Adsorbed layer on the checkerboard lattice, with V₁, V₂, V₂′, V₃ and V₄

The infinite checkerboard lattice consists of the integer points (x, y) with x + y odd, with metric R² = x² + y². Only symmetries that also keep the grid of points with x and y both even count. Each site has an occupation n = 0 or 1, and H = Σ V nᵢnⱼ, counting each pair once, with couplings labelled by symmetry class. The particles model adatoms on the bridge sites of an fcc(100) face, ignoring any lower symmetry of the substrate.

class | R² | example | pairs per site
1 | 2 | (1,0) to (0,1) | 2
2 | 4 | (−1,0) to (1,0) | 1
2′ | 4 | (0,1) to (2,1) | 1
3 | 8 | (−1,0) to (1,2) | 2
4 | 10 | (3,0) to (0,1) | 4

Bound the least energy per site E₀ at each coverage θ from 0 to 1/2, for (V₁, V₂, V₂′, V₃, V₄) = (4, 3, 2, 1, −1), (5, 1, 1, 1, 1), (6, 1, 1, 2, 1) and (20, 5, 8, 8, 2).

With spatial averages θ = ⟨n⟩ and P = ⟨nᵢnⱼ⟩, the energy per site is E = 2V₁P₁ + V₂P₂ + V₂′P₂′ + 2V₃P₃ + 4V₄P₄. An inequality that holds in every state of a small cluster can be averaged over all the cluster's symmetry images. That makes it a linear constraint on these moments in any configuration, periodic or not. Below, a, b, c, … are the values on a cluster's sites, in order, and brackets give the classes of their pairs. Coexisting domains of two structures attain the chord between their points (θ, E). Kanamori's method proves a chord to be E₀ by writing E minus the chord as a sum of nonnegative terms.

For (4, 3, 2, 1, −1), E = 8P₁ + 3P₂ + 2P₂′ + 2P₃ − 4P₄. A search of periodic cells suggests these structures, with moments (θ, P₁, P₂, P₂′, P₃, P₄):
I: the empty lattice; (0, 0, 0, 0, 0, 0); E = 0
II: particles only where 2x − y ≡ 0 mod 5 (10-site √5×√5 cell); (1/5, 0, 0, 0, 0, 1/10); E = −2/5
III: particles only where 3x + y ≡ 1 mod 8 (8-site cell); (1/4, 0, 0, 0, 1/8, 1/8); E = −1/4
IV: particles only where 2x − y ≡ 0, 2 mod 5 (10-site √5×√5 cell); (2/5, 1/10, 1/10, 1/10, 1/10, 1/4); E = 1/2
V: particles only where 3x + y ≡ 1, 3 mod 8 (8-site cell); (1/2, 1/8, 1/4, 1/4, 1/4, 3/8); E = 5/4

On the triangle a (0,−1), b (3,0), c (1,2) [bc in class 3; ab, ac in 4], the integer N = b+c−a has ⟨N⟩ = θ and ⟨N²⟩ = 3θ + 2P₃ − 4P₄, so N(N−1) ≥ 0 gives L₁ = θ + P₃ − 2P₄ ≥ 0.
Chord I–II is exact, as E + 2θ = 2L₁ + 8P₁ + 3P₂ + 2P₂′ ≥ 0.
On the centred square a (0,−1), b (2,−1), c (1,0), d (0,1), e (2,1) [ac, bc, cd, ce in 1; ad, be in 2; ab, de in 2′; ae, bd in 3], N = a+b+c+d+e has ⟨N⟩ = 5θ and ⟨N²⟩ = 5θ + 8P₁ + 4P₂ + 4P₂′ + 4P₃, so (N−1)(N−2) ≥ 0 gives L₂ = 1 − 5θ + 4P₁ + 2P₂ + 2P₂′ + 2P₃ ≥ 0.
On a (0,−1), b (2,−1), c (−1,0), d (1,0), e (0,1), f (2,1), g (−1,2), k (1,2), add these lines, whose means follow the arrows:
  −(d + e) → −2θ
  ad + bd + ce + de + df + eg + ek → 7P₁
  bf + gk → 2P₂
  ab + cg → 2P₂′
  af + ck → 2P₃
  −(ag + ak + bc + bk + cf + fg) → −6P₄
Over 2⁸ states the least sum is −1, so L₃ = 1 − 2θ + 7P₁ + 2P₂ + 2P₂′ + 2P₃ − 6P₄ ≥ 0.
Chord II–III is exact, as E − (3θ − 1) = (1/3)L₂ + (2/3)L₃ + 2P₁ + P₂ ≥ 0.
On the square a (0,−1), b (−1,0), c (1,0), d (0,1) [ab, ac, bd, cd in 1; ad, bc in 2], N = a+b+c+d has ⟨N⟩ = 4θ and ⟨N²⟩ = 4θ + 8P₁ + 4P₂, so (N−1)(N−2) ≥ 0 gives L₄ = 1 − 4θ + 4P₁ + 2P₂ ≥ 0.
Chord III–IV is exact, as E − (5θ − 3/2) = (1/3)L₂ + (2/3)L₃ + (1/2)L₄ ≥ 0.
On (0,−1), (3,0), (0,1) [ac in 2; ab, bc in 4], (a−b+c)(a−b+c−1) ≥ 0 gives L₅ = θ + P₂ − 2P₄ ≥ 0.
On the square a (1,0), b (0,1), c (2,1), d (1,2) [ab, ac, bd, cd in 1; ad, bc in 2′], N = a+b+c+d has ⟨N⟩ = 4θ and ⟨N²⟩ = 4θ + 8P₁ + 4P₂′, so (N−1)(N−2) ≥ 0 gives L₆ = 1 − 4θ + 4P₁ + 2P₂′ ≥ 0.
On the sites of L₂, N = a+b+c+d+e has ⟨N⟩ = 5θ and ⟨N²⟩ = 5θ + 8P₁ + 4P₂ + 4P₂′ + 4P₃, so (N−2)(N−3) ≥ 0 gives L₇ = 3 − 10θ + 4P₁ + 2P₂ + 2P₂′ + 2P₃ ≥ 0.
Chord IV–V is exact, as E − ((15/2)θ − 5/2) = (3/2)L₁ + L₄ + (1/2)L₅ + (3/4)L₆ + (1/4)L₇ ≥ 0.

So at chemical potential μ the ground state has θ = 1/5 for −2 < μ < 3, θ = 1/4 for 3 < μ < 5 and θ = 2/5 for 5 < μ < 15/2. A linear program at fixed θ also bounds E₀, starting from the range that the one-site moment leaves each term alone (Fréchet's inequalities). The table gives its bound at the θ of II, III, IV and V as larger clusters are admitted, and the worst gap there, relative to the 3/2 by which V beats a random arrangement with the same θ, which has E = 11/4.

θ | 1/5 | 1/4 | 2/5 | 1/2 | gap
each term alone (Fréchet) | −4/5 | −1 | −8/5 | −2 | 217%
plus L on ≤ 3 sites | −2/5 | −1/2 | −4/5 | −1 | 150%
plus L on ≤ 4 sites | −2/5 | −1/2 | 2/5 | 1 | 17%
plus L on ≤ 5 sites | −2/5 | −5/16 | 1/2 | 5/4 | 4.2%
plus L on ≤ 8 sites | −2/5 | −1/4 | 1/2 | 5/4 | 0

For (5, 1, 1, 1, 1), E = 10P₁ + P₂ + P₂′ + 2P₃ + 4P₄. The candidates are:
I: θ = 0, E = 0
VI: particles only at (1,0), with periods (4,0), (0,4) (8-site 2×2 cell); (1/8, 0, 0, 0, 0, 0); E = 0
VII: particles only where y ≡ 1 mod 4 (4-site cell); (1/4, 0, 0, 1/4, 0, 0); E = 1/4
VIII: particles only at (0,1), (0,3), (2,3), with periods (4,0), (0,4) (8-site 2×2 cell); (3/8, 0, 1/4, 1/4, 1/4, 0); E = 1
IX: particles only where x ≡ 0 mod 2 (2-site cell); (1/2, 0, 1/2, 1/2, 1/2, 0); E = 2

Chord I–VI is exact, as E = 10P₁ + P₂ + P₂′ + 2P₃ + 4P₄ ≥ 0.
On a (1,−2), b (0,−1), c (2,−1), d (−1,0), e (1,0), f (−2,1), g (0,1), k (2,1), l (−1,2), m (1,2), add:
  −(b + c + d + e + g + k + l + m) → −8θ
  ab + ac + bd + be + ce + df + dg + eg + ek + fl + gl + gm + km → 13P₁
  bg + ck + de + lm → 4P₂
  bc + dl + em + gk → 4P₂′
  bk + cg + dm + el → 4P₃
  ag + ak + bl + bm + cd + cm + dk + ef + fm + kl → 10P₄
  cl − af → 0, in a further class 6, with R² = 18
Over 2¹⁰ states the least sum is −1, so L₈ = 1 − 8θ + 13P₁ + 4P₂ + 4P₂′ + 4P₃ + 10P₄ ≥ 0.
Chord VI–VII is exact, as E − (2θ − 1/4) = (1/4)L₈ + (27/4)P₁ + P₃ + (3/2)P₄ ≥ 0.
On a (2,−1), b (−1,0), c (0,1), d (1,2) [bc, cd in 1; ac, bd in 3; ab, ad in 4], N = a+b+c+d has ⟨N⟩ = 4θ and ⟨N²⟩ = 4θ + 4P₁ + 4P₃ + 4P₄, so (N−1)(N−2) ≥ 0 gives L₉ = 1 − 4θ + 2P₁ + 2P₃ + 2P₄ ≥ 0.
On the sites of L₃, add:
  −2(b + d + e + g) − 3(a + c + f + k) → −20θ
  2(ac + fk) + ad + bd + ce + de + df + eg + ek → 11P₁
  ae + bf + cd + gk → 4P₂
  ab + cg + dk + ef → 4P₂′
  2(af + ck) + be + dg → 6P₃
  2(ag + ak + bc + bk + cf + fg) → 12P₄
Over 2⁸ states the least sum is −4, so L₁₀ = 4 − 20θ + 11P₁ + 4P₂ + 4P₂′ + 6P₃ + 12P₄ ≥ 0.
Chord VII–VIII is exact, as E − (6θ − 5/4) = (1/4)L₉ + (1/4)L₁₀ + (27/4)P₁ + (1/2)P₄ ≥ 0.
Chord VIII–IX is exact, as E − (8θ − 2) = (1/2)L₄ + (1/2)L₆ + L₉ + 4P₁ + 2P₄ ≥ 0.
So θ = 1/8 for 0 < μ < 2, θ = 1/4 for 2 < μ < 6 and θ = 3/8 for 6 < μ < 8. At θ = 1/2 the linear program's bound, with Fréchet's inequalities always kept, drops from 2 to 7/4 without L₄, 7/4 without L₆ and 5/3 without L₉. No other single L matters there.

For (6, 1, 1, 2, 1), E = 12P₁ + P₂ + P₂′ + 4P₃ + 4P₄. The candidates are:
I: θ = 0, E = 0
VI: θ = 1/8, E = 0
VII: θ = 1/4, E = 1/4
X: particles only where y ≡ 0 mod 3 (6-site cell); (1/3, 0, 1/6, 1/6, 0, 1/6); E = 1
IX: θ = 1/2, E = 3

Chord I–VI is exact, as E = 12P₁ + P₂ + P₂′ + 4P₃ + 4P₄ ≥ 0.
Chord VI–VII is exact, as E − (2θ − 1/4) = (1/4)L₈ + (35/4)P₁ + 3P₃ + (3/2)P₄ ≥ 0.
On a (2,−1), b (−1,0), c (1,0), d (0,1), e (1,2) [ac, bd, cd, de in 1; bc in 2; ce in 2′; ad, be in 3; ab, ae in 4], N = a+b+c+d+e has ⟨N⟩ = 5θ and ⟨N²⟩ = 5θ + 8P₁ + 2P₂ + 2P₂′ + 4P₃ + 4P₄, so (N−1)(N−2) ≥ 0 gives L₁₁ = 1 − 5θ + 4P₁ + P₂ + P₂′ + 2P₃ + 2P₄ ≥ 0.
Chord VII–X is exact, as E − (9θ − 2) = L₉ + L₁₁ + 6P₁ ≥ 0.
Chord X–IX is exact, as E − (12θ − 3) = (1/2)L₄ + (1/2)L₆ + 2L₉ + 4P₁ ≥ 0.
So θ = 1/8 for 0 < μ < 2, θ = 1/4 for 2 < μ < 9 and θ = 1/3 for 9 < μ < 12. At θ = 1/2 the linear program's bound drops from 3 to 13/5 without L₄, 13/5 without L₆ and 2 without L₉. No other single L matters there.

For (20, 5, 8, 8, 2), E = 40P₁ + 5P₂ + 8P₂′ + 16P₃ + 8P₄. The candidates are:
I: θ = 0, E = 0
VI: θ = 1/8, E = 0
XI: particles only where 3x + y ≡ 1 mod 12 (12-site cell); (1/6, 0, 0, 0, 0, 1/24); E = 1/3
XII: particles only where y ≡ 0 mod 4 (4-site cell); (1/4, 0, 1/4, 0, 0, 0); E = 5/4
X: θ = 1/3, E = 7/2
XIII: particles only at (0,−3), (1,0), (3,0), (0,1), (0,3), (1,4), (3,4), (0,7), with periods (4,0), (2,10) (20-site cell); (2/5, 1/10, 1/4, 1/10, 0, 1/5); E = 153/20
IX: θ = 1/2, E = 29/2

Chord I–VI is exact, as E = 40P₁ + 5P₂ + 8P₂′ + 16P₃ + 8P₄ ≥ 0.
On the sites of L₈, add:
  −(b + c + d + e + g + k + l + m) → −8θ
  ab + ac + bd + be + ce + df + dg + eg + ek + fl + gl + gm + km → 13P₁
  bg + ck + de + lm → 4P₂
  ae + bc + dl + em + fg + gk → 6P₂′
  bk + cg + dm + el → 4P₃
  ak + bl + bm + cd + cm + dk + fm + kl → 8P₄
  cl − af → 0, in class 6
Over 2¹⁰ states the least sum is −1, so L₁₂ = 1 − 8θ + 13P₁ + 4P₂ + 6P₂′ + 4P₃ + 8P₄ ≥ 0.
Chord VI–XI is exact, as E − (8θ − 1) = L₁₂ + 27P₁ + P₂ + 2P₂′ + 12P₃ ≥ 0.
On a (0,−1), b (2,−1), c (−1,0), d (1,0), e (0,1), f (2,1), g (1,2) [ac, ad, bd, ce, de, df, eg, fg in 1; ae, bf, cd in 2; ab, dg, ef in 2′; af, be, cg in 3; ag, bc, bg, cf in 4], N = a+b+c+d+e+f+g has ⟨N⟩ = 7θ and ⟨N²⟩ = 7θ + 16P₁ + 6P₂ + 6P₂′ + 6P₃ + 8P₄, so (N−1)(N−2) ≥ 0 gives L₁₃ = 1 − 7θ + 8P₁ + 3P₂ + 3P₂′ + 3P₃ + 4P₄ ≥ 0.
Chord XI–XII is exact, as E − (11θ − 3/2) = (1/2)L₁₂ + L₁₃ + (51/2)P₁ + 2P₂′ + 11P₃ ≥ 0.
On a (−1,0), b (1,0), c (0,1), d (2,1), e (1,2) [ac, bc, bd, ce, de in 1; ab in 2; be, cd in 2′; ae in 3; ad in 4], N = a+b+c+d+e has ⟨N⟩ = 5θ and ⟨N²⟩ = 5θ + 10P₁ + 2P₂ + 4P₂′ + 2P₃ + 2P₄, so (N−1)(N−2) ≥ 0 gives L₁₄ = 1 − 5θ + 5P₁ + P₂ + 2P₂′ + P₃ + P₄ ≥ 0.
Chord XII–X is exact, as E − (27θ − 11/2) = (1/2)L₆ + 3L₁₁ + 2L₁₄ + 16P₁ + 8P₃ ≥ 0.
On (0,−1), (1,0), (2,1) [ab, bc in 1; ac in 3], (a+b+c−1)(a+b+c−2) ≥ 0 gives L₁₅ = 1 − 3θ + 2P₁ + P₃ ≥ 0.
On a (0,−1), b (−1,0), c (1,0), d (0,1), e (2,1), f (1,2) [ab, ac, bd, cd, ce, df, ef in 1; ad, bc in 2; cf, de in 2′; ae, bf in 3; af, be in 4], N = a+b+c+d+e+f has ⟨N⟩ = 6θ and ⟨N²⟩ = 6θ + 14P₁ + 4P₂ + 4P₂′ + 4P₃ + 4P₄, so (N−2)(N−3) ≥ 0 gives L₁₆ = 3 − 12θ + 7P₁ + 2P₂ + 2P₂′ + 2P₃ + 2P₄ ≥ 0.
Chord X–XIII is exact, as E − ((249/4)θ − 69/4) = (3/2)L₆ + (3/2)L₉ + (27/4)L₁₅ + (5/2)L₁₆ + (5/4)P₃ ≥ 0.
On a (−1,−2), b (1,−2), c (−2,−1), d (0,−1), e (2,−1), f (−1,0), g (1,0), k (−2,1), l (0,1), m (2,1), o (−1,2), p (1,2), add:
  −8(a + b + c + e + k + m + o + p) − 16(d + f + g + l) → −128θ
  6(df + dg + fl + gl) + 4(ad + bd + cf + eg + fk + gm + lo + lp) + 2(ac + be + ko + mp) → 64P₁
  4(dl + fg) + 2(ab + ck + em + op) → 16P₂
  3(af + bg + cd + de + fo + gp + kl + lm) → 24P₂′
  3(ag + bf + cl + dk + dm + el + fp + go) → 24P₃
  2(ae + ak + al + bc + bl + bm + cg + co + do + dp + ef + ep + fm + gk + kp + mo) → 32P₄
Over 2¹² states the least sum is −32, so L₁₇ = 4 − 16θ + 8P₁ + 2P₂ + 3P₂′ + 3P₃ + 4P₄ ≥ 0.
On a (1,−2), b (0,−1), c (2,−1), d (−1,0), e (1,0), f (3,0), g (−2,1), k (0,1), l (2,1), m (4,1), o (−1,2), p (1,2), r (3,2), s (0,3), t (2,3), u (1,4), add:
  −5(a + g + m + u) − 8(b + c + d + f + o + r + s + t) − 14(e + k + l + p) → −140θ
  5(ek + el + kp + lp) + 3(ab + ac + be + ce + dg + dk + fl + fm + go + ko + lr + mr + ps + pt + su + tu) + 2(bd + cf + os + rt) → 76P₁
  2(bk + cl + de + ef + ks + lt + op + pr) → 16P₂
  3(bc + do + ep + fr + kl + st) + 2(ae + gk + lm + pu) → 26P₂′
  2(bl + ck + dp + eo + er + fp + kt + ls) + ad + af + bg + cm + gs + mt + ou + ru → 24P₃
  ak + al + bf + bo + bp + cd + cp + cr + dl + ds + eg + em + es + et + fk + ft + gp + kr + ku + lo + lu + mp + ot + rs → 24P₄
Over 2¹⁶ states the least sum is −37, so L₁₈ = 37 − 140θ + 76P₁ + 16P₂ + 26P₂′ + 24P₃ + 24P₄ ≥ 0.
Chord XIII–IX is exact, as E − ((137/2)θ − 79/4) = (17/2)L₁₅ + (1/2)L₁₇ + (1/4)L₁₈ ≥ 0.
So θ = 1/8 for 0 < μ < 8, θ = 1/6 for 8 < μ < 11, θ = 1/4 for 11 < μ < 27, θ = 1/3 for 27 < μ < 249/4 and θ = 2/5 for 249/4 < μ < 137/2.

The searches whose results were kept took 2 s.